Extended Bose–Hubbard model on the zigzag chain at filling 1/2

Each site of the infinite zigzag chain (short bonds join i to i + 1, and long bonds i to i + 2) holds any number of bosons, n = b†b. A site has 2 short bonds and 2 long bonds.
H = −Σ_short K_ij − ¼ Σ_long K_ij + 5 Σ_short n_i n_j + (5/4) Σ_long n_i n_j + Σ u_i, with K_ij = b_i†b_j + h.c. and u = 8n(n − 1).
Bound e, the lowest energy per site at mean density ⟨n⟩ = 1/2.

Bounds and percentage ranges are rounded outwards (lower ends down, upper ends up). Gaps and other percentages come from the printed numbers.

Anderson's bound writes H as a sum of overlapping cluster Hamiltonians h, each at least its lowest level. Single bonds need no chemical potential here. Each h conserves N = Σ n, so small N can be diagonalized (levels at or near the minimum are rounded down, to certified floors). For the tail of large N, h is bounded by a sum of one-site floors, since ±K_ij ≤ n_i + n_j, and n_i n_j ≥ 0.
A short bond has h = −K₁₂ + 5n₁n₂ + 0.4(u₁ + u₂). On |1, 1⟩, |2, 0⟩ (symmetrized) it is [5, −2; −2, 6.4]. For N = 0…2 the lowest levels are 0, −1.0001, 3.581. For whole n the floor is 3.2n² − 4.2n ≥ 5n − 6 on each end, so h ≥ 5N − 12, which is at least 3 from N = 3 on.
A long bond has 1/4 times the h of a short bond.
So e ≥ −1.0001 − 0.2501 ≥ −1.251.

For the star of bonds around a site, let h be 0.5u − 3.04n at the centre, plus the mean of 0.44u − 2.71n − K + 5n n_centre over its 2 short neighbours, plus the mean of 0.06u − 0.33n − 0.25K + 1.25n n_centre over its 2 long neighbours. For N = 0…4 the lowest levels are 0, −3.3063, −3.233, −3.24, −3.303, and none is below −2.951 from there to N = 11. For whole n the floor is 4n² − 8.29n ≥ 1.6n − 5.89 on the centre, 1.76n² − 3.615n ≥ 1.6n − 3.455 on each of 2 tips and 0.24n² − 0.53n ≥ 1.6n − 4.68 on each of 2 tips, so h ≥ 1.6N − 22.16, which is at least −2.96 from N = 12 on. The stars add up to H with u replaced by u − 6.08n, so e ≥ 3.04 − 3.3063 ≥ −0.267.

Trial states bound e from above. The best Gutzwiller product of one-site states that was found has n = 1 on 1 of 2 sites, and n = 0 on 1 of 2 sites. On-site energy 0, neighbours' interaction 0.625 and hopping 0 give, allowing 0.001 for rounding errors, e ≤ 0.626. Products of clusters of 2 sites, holding 1/2 of the short bonds, give 0.426. Matrix-product states of bond dimension 2, 4, 8 and 12 give 0.236, 0.178, 0.170 and 0.169.

In the table, a cluster's bonds first have equal weights within a class, each with its share of its ends. Then each u, n, K_ij and n_i n_j gets its own weight. The chemical potential is optimized for every entry. Sectors up to the listed N (lower for a row's smaller clusters) are certified one by one, on symmetric states, which hold the lowest level by Perron–Frobenius. A double star is a bond and every bond that touches it. A star's rim is the bonds among its tips. 'With all neighbours' adds every adjacent site, and all bonds among them. An asterisk means that the tail's floor is reached, so a higher N could do better. Gaps from the reweighted bounds to 0.169 are relative to T = 0.825, the size of the hopping energy in the matrix-product state.
clusters | sites | N ≤ | states in the largest sector | e ≥ (equal) | e ≥ (reweighted) | gap | seconds
bonds | 2, 2 | 24 | 13 | −1.251 | −1.251 | 172% | 0.2
triangles | 3 | 5 | 12 | −0.042 | −0.041 | 25% | 0.08
two triangles on one bond | 4 | 6 | 44 | −0.130 | −0.021 | 23% | 0.1
stars | 5 | 11 | 448 | −0.266 | −0.265 | 53% | 0.9
stars with their rims | 5 | 9 | 365 | 0.041 | 0.086 | 10% | 0.5
6 consecutive sites | 6 | 13 | 4284 | −0.003 | 0.090 | 9.6% | 2
double stars | 6, 7 | 15 | 27192 | −0.108 | 0.097 | 8.7% | 19
triangles with all neighbours | 7 | 15 | 27192 | 0.074 | 0.123 | 5.6% | 14
bonds with all neighbours | 6, 7 | 15 | 27192 | 0.039 | 0.123 | 5.6% | 16
8 consecutive sites | 8 | 17 | 173052 | 0.049 | 0.124 | 5.5% | 320
9 consecutive sites | 9 | 13 | 101850 | 0.016* | 0.109* | 7.3% | 130

Once averaged over the lattice's symmetries, a state has the same ⟨n⟩, ⟨u⟩ and ⟨K⟩ throughout each class, and reweighting exploits that. The optimum of the equally weighted 8 consecutive sites has these uncertified averages:
part | averages | its best share of the class's u or K
α: 2 sites of degree 2 | ⟨n⟩ = 0.50, ⟨u⟩ = 0.042 | 0.03
β: 2 sites of degree 3 | ⟨n⟩ = 0.51, ⟨u⟩ = 0.111 | 0.15
γ: 2 sites of degree 4 | ⟨n⟩ = 0.49, ⟨u⟩ = 0.090 | 0.34
δ: 2 sites of degree 4 | ⟨n⟩ = 0.50, ⟨u⟩ = 0.091 | 0.48
2 short bonds α–β | ⟨K⟩ = 0.95 | 0.08
2 long bonds α–γ | ⟨K⟩ = 0.49 | 0.25
2 short bonds β–γ | ⟨K⟩ = 0.59 | 0.21
2 long bonds β–δ | ⟨K⟩ = 0.44 | 0.32
2 short bonds γ–δ | ⟨K⟩ = 0.87 | 0.49
2 long bonds γ–δ | ⟨K⟩ = 0.45 | 0.43
1 short bond δ–δ | ⟨K⟩ = 0.61 | 0.22
After reweighting, ⟨u⟩ = 0.082 to 0.094 on sites, ⟨K⟩ = 0.75 on short bonds and ⟨K⟩ = 0.47 on long bonds. Leaving the weights of n, of u or of the bonds unoptimized gives 0.120, 0.112 or 0.051. With all weights free, also making equivalent sites agree on every P(n) up to n = 4 is inconclusive, as that search ended with a weaker bound. Thus 0.124 ≤ e ≤ 0.169, and the Gutzwiller bound is too high by 55% to 61% of T.

With the hopping scaled by s, using reweighted 6 consecutive sites:
s | e ≥ | Gutzwiller e ≤ | its largest |⟨b⟩|
1/4 | 0.592 | 0.626 | 0
1/2 | 0.478 | 0.626 | 0
3/4 | 0.301 | 0.626 | 0
5/4 | −0.142 | 0.612 | 0.50
3/2 | −0.387 | 0.399 | 0.61
2 | −0.904 | −0.079 | 0.63
As e is concave in s, the true hopping energy at s = 1 is at least (−0.904 − 0.169)/1 = −1.073 and at most (0.169 − 0.478)/0.5 = −0.618.